The three lowest ¹S levels of O⁶⁺, with all forces screened at κ = 0.8

Two electrons move in continuous space around a fixed nucleus of charge 8. In atomic units,
H = p₁²/2 + p₂²/2 − 8exp(−0.8r₁)/r₁ − 8exp(−0.8r₂)/r₂ + exp(−0.8r₁₂)/r₁₂.
The ¹S sector has L = 0, even parity and symmetry in the positions of 1 and 2. Its continuum starts at E∞, the screened 1s energy of O⁷⁺. Enclose its lowest levels E₁ ≤ E₂ ≤ E₃, relative to the binding energies Bₖ = E∞ − Eₖ, taking the bound on E₄ from a homotopy.

Bounds and the final ranges are rounded outwards (lower ends down, upper ends up). Gaps and shortfalls come from the printed numbers, unless stated otherwise.

The start. Dropping exp(−0.8r₁₂)/r₁₂ leaves H(0), two electrons in −8exp(−0.8r)/r. Counting nodes in interval arithmetic gives −26.051713960 ≤ E∞ ≤ −26.051713959. Every other orbital lies above −3.2, and twice that exceeds E∞, so below E∞ one electron stays in 1s. Screening raises a level by between 0 and 6.4:
orbital | Coulomb | screened ≥ | Coulomb + 6.4
1s | −32.00000 | −26.05172 | −25.60000
2s | −8.00000 | −3.19542 | −1.60000
3s | −3.55556 | −0.20532 | 2.84444
There is no 4s level below −0.002.
Adding E∞, the lowest ¹S levels of H(0) are at least −52.10344 (1s²), −29.24714 (1s2s), −26.25704 (1s3s) and −26.05372 (all the rest).

The homotopy. H(t) = H(0) + t exp(−0.8r₁₂)/r₁₂ increases with t, so E₄ ≥ −26.05372, which is H(0)'s bound, holds at t = 1 too, with no intermediate step.

Temple and Lehmann. Take the bound on E₄ as ρ = −26.05372. No level lies between E₃ and ρ, so (H − E₃)(H + 26.05372) ≥ 0. Any ψ with ⟨H⟩ < −26.05372 and variance σ² then gives E₃ ≥ ⟨H⟩ − σ²/(−26.05372 − ⟨H⟩). Temple's bound uses the third Rayleigh–Ritz function, and Lehmann's the function that maximizes the right-hand side, among
ψ = P(Ω) exp(−8r₁ − 1.8r₂) + P(Ω − 2) exp(−12r₁ − 12r₂) + (1 ↔ 2),
where each P(n) is any polynomial of degree n in r₁, r₂, r₁₂ (absent for n < 0). The table gives the Ritz upper bound, that function's variance, the two lower bounds, and the gap from Lehmann to Ritz.
Ω | terms | Ritz | σ² | Temple | Lehmann | gap/B₃ | seconds
1 | 4 | 3.369 | 727 | – | – | – | 0.04
2 | 11 | −26.053 | 1.18 | – | – | – | 0.1
3 | 23 | −26.0765 | 1.92 | −111 | −28.2 | 30 | 0.2
4 | 42 | −26.1129 | 0.107 | −28.0 | −26.30 | 2.7 | 0.4
5 | 69 | −26.1180 | 0.158 | −28.6 | −26.159 | 0.59 | 1
6 | 106 | −26.1206 | 0.0475 | −26.84 | −26.1292 | 0.12 | 2
7 | 154 | −26.1214 | 0.0250 | −26.50 | −26.1243 | 0.042 | 5
Up to Ω = 2 the Ritz value exceeds −26.05372, so no lower bound is given. Interval arithmetic certifies −26.1243 ≤ E₃ ≤ −26.1214, and the upper bound gives the scale B₃ ≈ 0.0697.

Where the slack in E₃ is. By quadrature, each range of the larger distance holds these shares of the Ritz function's probability and variance:
max(r₁, r₂) | probability at Ω = 6 | σ² at Ω = 3 | σ² at Ω = 6
below 0.06 | < 0.1% | 41.0% | 54.0%
0.06 to 0.5 | 1.0% | 46.1% | 31.0%
0.5 to 3 | 44.6% | 12.2% | 9.1%
3 to 9 | 54.4% | 0.7% | 5.8%
above 9 | < 0.1% | < 0.1% | 0.1%

Level 2. The lower bound on E₃, rounded down, now serves as ρ = −26.13, with
ψ = P(Ω) exp(−8r₁ − 4.5r₂) + P(Ω − 2) exp(−12r₁ − 12r₂) + (1 ↔ 2).
Ω | terms | Ritz | σ² | Temple | Lehmann | gap/B₂ | seconds
1 | 4 | −27.3 | 22.8 | −47 | −42 | 6.7 | 0.05
2 | 11 | −28.15 | 6.00 | −31.2 | −28.58 | 0.20 | 0.1
3 | 23 | −28.232 | 1.01 | −28.72 | −28.275 | 0.020 | 0.2
4 | 42 | −28.2406 | 0.101 | −28.289 | −28.2451 | 0.0021 | 0.5
5 | 69 | −28.24130 | 0.0128 | −28.2474 | −28.24191 | 2.8e-4 | 1
6 | 106 | −28.241359 | 0.00115 | −28.24191 | −28.241456 | 4.4e-5 | 2
7 | 154 | −28.241363 | 1.774e-4 | −28.241448 | −28.241390 | 1.2e-5 | 4
At Ω = 2, by the unrounded values, Lehmann gives up about 0.052 in ⟨H⟩ to cut σ² from 6.00 to 0.933. So −28.241390 ≤ E₂ ≤ −28.241363, and the upper bound gives the scale B₂ ≈ 2.190.

A certificate of 9 terms:
ψ = (r₂ − 4.7r₂² − 0.22r₁² − 0.11r₂r₁₂ + 3.6r₂³ − 2.4r₂⁴) exp(−8r₁ − 4.5r₂) + (0.33 + 1.8r₂ + 2.8r₂r₁₂) exp(−12r₁ − 12r₂) + (1 ↔ 2)
has ⟨H⟩ ≈ −28.237 and σ² ≈ 0.308. Subtracting 0.308/2.107 gives E₂ ≥ −28.39, which is 0.068 B₂ short of the upper bound. Refitting without each term in turn, with unrounded coefficients, multiplies the shortfall by 21, 17, 1.8, 1.5, 3.6, 3.5, 33, 10, 4.8.

What mattered for E₂. With the space at Ω = 6 restricted in one way at a time, the unrounded bounds lie this far from the unrounded Ritz value at Ω = 7, in units of B₂:
restriction | terms | Ritz above | Lehmann below
full space | 106 | 1.7e-6 | 4.2e-5
without exp(−12r₁ − 12r₂) | 84 | 9.6e-6 | 0.0010
no r₁₂ in P | 37 | 0.0020 | 0.16
even powers of r₁₂ in P | 64 | 2.0e-4 | 0.11
P linear in r₁₂ | 64 | 6.6e-5 | 0.013
P quadratic in r₁₂ | 83 | 4.4e-6 | 8.0e-4

Level 1. The lower bound on E₂, rounded down, now serves as ρ = −28.3, with
ψ = P(Ω) exp(−8r₁ − 8r₂) + P(Ω − 2) exp(−18r₁ − 18r₂) + (1 ↔ 2).
Ω | terms | Ritz | σ² | Temple | Lehmann | gap/B₁ | seconds
0 | 1 | −47.819 | 19.0 | −48.80 | −48.80 | 0.045 | 0.02
1 | 3 | −47.9996 | 4.344 | −48.23 | −48.092 | 0.0042 | 0.03
2 | 8 | −48.0159 | 0.430 | −48.038 | −48.028 | 5.5e-4 | 0.07
3 | 16 | −48.0164 | 0.101 | −48.0216 | −48.0195 | 1.4e-4 | 0.2
5 | 47 | −48.016550 | 0.00314 | −48.01671 | −48.016649 | 4.5e-6 | 0.5
7 | 104 | −48.01655274 | 1.04e-4 | −48.0165581 | −48.0165557 | 1.3e-7 | 2
So −48.0165557 ≤ E₁ ≤ −48.01655274, and the upper bound gives the scale B₁ ≈ 21.96.

A certificate of 8 terms:
ψ = (1 + 0.4r₁₂ + 1.9r₂² − 0.66r₁r₂ + 1.2r₂r₁₂ − 0.84r₁₂² − 2.3r₂²r₁₂ + 0.64r₁₂³) exp(−8r₁ − 8r₂) + (1 ↔ 2)
has ⟨H⟩ ≈ −48.01432 and σ² ≈ 0.143. Subtracting 0.143/19.71432 gives E₁ ≥ −48.0216, which is 2.3e-4 B₁ short of the upper bound. Refitted without each term in turn, the shortfall grows by factors of 1800, 26, 9.4, 3.5, 2.9, 7.0, 1.8, 2.4.

Uncertified moments of three trial functions for E₁, where a cusp is the mean logarithmic slope of ψ at contact:
function | Ritz, Ω = 2 | Lehmann, Ω = 2 | Ritz, Ω = 7
⟨r₁⟩ = ⟨r₂⟩ | 0.1986 | 0.1990 | 0.1986
⟨r₁₂⟩ | 0.2933 | 0.2935 | 0.2932
⟨1/r₁₂⟩ | 4.650 | 4.643 | 4.649
cusp in r₁ (Kato's value: −8) | −7.984 | −8.004 | −8.000
cusp in r₁₂ (Kato's value: 0.5) | 0.386 | 0.447 | 0.498

What follows. One unit of energy is about 27.211 eV, and the approximate values come from the lower ends. The last 2 columns show how far each lower bound falls short of the best upper one, divided by that level's scale.
k | Bₖ | ≈ Bₖ in eV | H(0) | Lehmann
1 | 21.96483878 to 21.96484175 | 598 | 0.19 | 1.3e-7
2 | 2.189649 to 2.189677 | 59.6 | 0.46 | 1.2e-5
3 | 0.0696 to 0.0726 | 1.89 | 1.9 | 0.042
Any fourth ¹S level is bound by at most 0.0021.